The 2pπ level of FO¹⁶⁺ at R = 1.2 bohr

An electron in ℝ³ has H = −½Δ − 9/r_A − 8/r_B in atomic units, with A and B fixed 1.2 apart. In ξ = (r_A+r_B)/1.2 and η = (r_B−r_A)/1.2, 2pπ has axial angular momentum m = 1, no node in ξ and no node in η. We enclose the 2pπ eigenvalue E.

Bounds are rounded outwards (lower ones down, upper ones up). Gaps and percentages come from the printed numbers, unless stated otherwise.

At R = 0 the level is the 2p state of charge 17, at −289/8. At large R, 2pπ becomes A's n = 2 parabolic state with n₁ = 0, n₂ = 0, at −81/8.

With E = −(25/18)p², 2r_Ar_B(H−E) splits into
X = −∂(ξ²−1)∂ + 1/(ξ²−1) + p²(ξ²−1) − 20.4ξ on ξ > 1 and Y = −∂(1−η²)∂ + 1/(1−η²) + p²(1−η²) − 1.2η on |η| < 1.
Let α be X's lowest eigenvalue, and β Y's lowest. Both grow with p, and they cancel at the p of 2pπ. So any p and λ with α ≥ λ ≥ −β prove E ≥ −(25/18)p², and the reverse inequalities prove the reverse.

For a lower bound take p = 3.5 and λ = −10.5, and put ν = 20.4/2p = 102/35 and x = 7(ξ−1). Expand in Laguerre functions, f = √x e^(−x/2) Σ cₖLₖ⁽¹⁾(x), whose squared norms go as the binomials C(k+1,1). X is the diagonal 14(k+1) − ν(ν−1) − 20.4, plus D†D with D = x d/dx + x/2 − 67/35, minus 3.5/(x+14). D†D is a sum of squares that link neighbouring k. The last term is −1/4 plus more squares, since f²x/(x+14) is the minimum of (f−d)² + xd²/14 over a second series d with coefficients dₖ. Dropping the squares that reach k ≥ 2 can only lower X + 10.5. It leaves a diagonal tail ≥ 26.2 and this form, exact in the proof and rounded here:
−1.729c₀² + 24.54c₁² + (1.414c₀ + 2c₁)² + 0.25(c₀ − d₀)² + 0.5(c₁ − d₁)² + 0.03571(d₀ − d₁)².
Gaussian elimination, here and below on the exact form, gives the pivots 0.286 (d₀), 0.303 (c₀), 0.528 (d₁), 2.53 (c₁). Each negative one counts an eigenvalue under λ, and with no negative pivot, α ≥ −10.5.

On series Σ (2l+1)uₗPₗ⁽¹⁾(η) of associated Legendre functions, Y − 10.5 has the form Σ C(l+1,2)[(2l+1)(l²+l−11.7)uₗ² + 1.2(l+2)(uₗ−uₗ₊₁)² + 12.25(l+2)(l+3)(uₗ−uₗ₊₂)²/(2l+3)]. Dropping the squares that reach l ≥ 7 leaves a tail ≥ 44.3 and this symmetric 6×6 band matrix:
l | diagonal | to l+1 | to l+2 | pivot
1 | 3.9 | −3.6 | −29.4 | 3.90
2 | 37.5 | −14.4 | −105 | 34.2
3 | 337.4 | −36 | −245 | 65.3
4 | 1428 | −72 | −467.7 | 695
5 | 3463 | −126 | – | 1866
6 | 8866 | – | – | 8366
With no negative pivot, β ≥ 10.5 and E ≥ −(25/18)(3.5)² ≥ −17.02.

For an upper bound keep every square, but set the coefficients with k ≥ 2 or l ≥ 7 to zero, which can only raise α and β. At p = 3.48, λ = −10.5 and ν = 85/29, X + 10.5 gives
−1.890c₀² + 24.06c₁² + (1.431c₀ + 2c₁)² + 2(0.4310c₁)² + 0.25(c₀ − d₀)² + 0.5(c₁ − d₁)² + 0.03592(d₀ − d₁)² + 0.1078d₁²,
which is about −1.5 at (d₀, c₀, d₁, c₁) = (5, 7, 0, −1), so α < −10.5. Y − 10.5 gives Σ C(l+1,2)[(2l+1)(l²+l−11.7)uₗ² + 1.2(l+2)(uₗ−uₗ₊₁)² + 12.1104(l+2)(l+3)(uₗ−uₗ₊₂)²/(2l+3)], which is about −1556 at (u₁, u₂, u₃, u₄, u₅, u₆) = (200, 37, 20, 3, 1, 0). So β < 10.5 and E < −16.82.

Keeping N Laguerre and L Legendre terms, and tuning p, gives these bounds on E. The spreads are the distances between the two bounds on α, and on β, at the true p.
N | L | α spread | β spread | lower | upper | gap/(−E) | time
0 | 0 | – | – | −40.3 | none | – | 7 ms
2 | 2 | 0.003 | 10 | −36.4 | −16.0 | 121% | 7 ms
2 | 4 | 0.003 | 1 | −18.5 | −16.8 | 10% | 8 ms
2 | 6 | 0.003 | 0.01 | −16.933 | −16.919 | 0.083% | 6 ms
3 | 8 | 7×10⁻⁶ | 3×10⁻⁵ | −16.920650 | −16.920617 | 0.00020% | 9 ms
4 | 10 | 7×10⁻⁸ | 3×10⁻⁸ | −16.920619248 | −16.920619152 | 5.7×10⁻⁷% | 10 ms
The first row, with no squares, solves 4p + 10.2/p − 104.04/p² = 19.85. With long cuts but one whole group of squares omitted, the bound is −36.4 without p²(1−η²) (115% too low), −18.4 without D†D (8.7% too low), −17.78 without 1.2(1−η) (5.1% too low) and −16.954 without the differences of the dₖ (0.20% too low).

Uncertified, the eigenfunctions of X and Y for 2pπ have ⟨ξ⟩ = 1.347, ⟨ξ²⟩ = 1.874, ⟨η⟩ = 0.425 and ⟨η²⟩ = 0.404. So ⟨1/r_A⟩ = (5/3)(1.347 + 0.425)/(1.874 − 0.404) = 2.01, ⟨1/r_B⟩ = (5/3)(1.347 − 0.425)/(1.874 − 0.404) = 1.05. Their unrounded values give ⟨−½Δ⟩ = 9.54 and, by the virial theorem, dE/dR = 6.1.

Changing the number of η nodes from 0, cuts that reach a gap of 0.01% before rounding give:
level | ξ, η nodes | p | N | L | E
2pπ | 0, 0 | 3.5 | 3 | 7 | [−16.921, −16.920]
3dπ | 0, 1 | 3.3 | 3 | 6 | [−14.904, −14.902]
4fπ | 0, 2 | 2.7 | 3 | 7 | [−10.213, −10.212]
5gπ | 0, 3 | 2.1 | 4 | 8 | [−6.4175, −6.4174]
6hπ | 0, 4 | 1.7 | 5 | 8 | [−4.2264, −4.2261]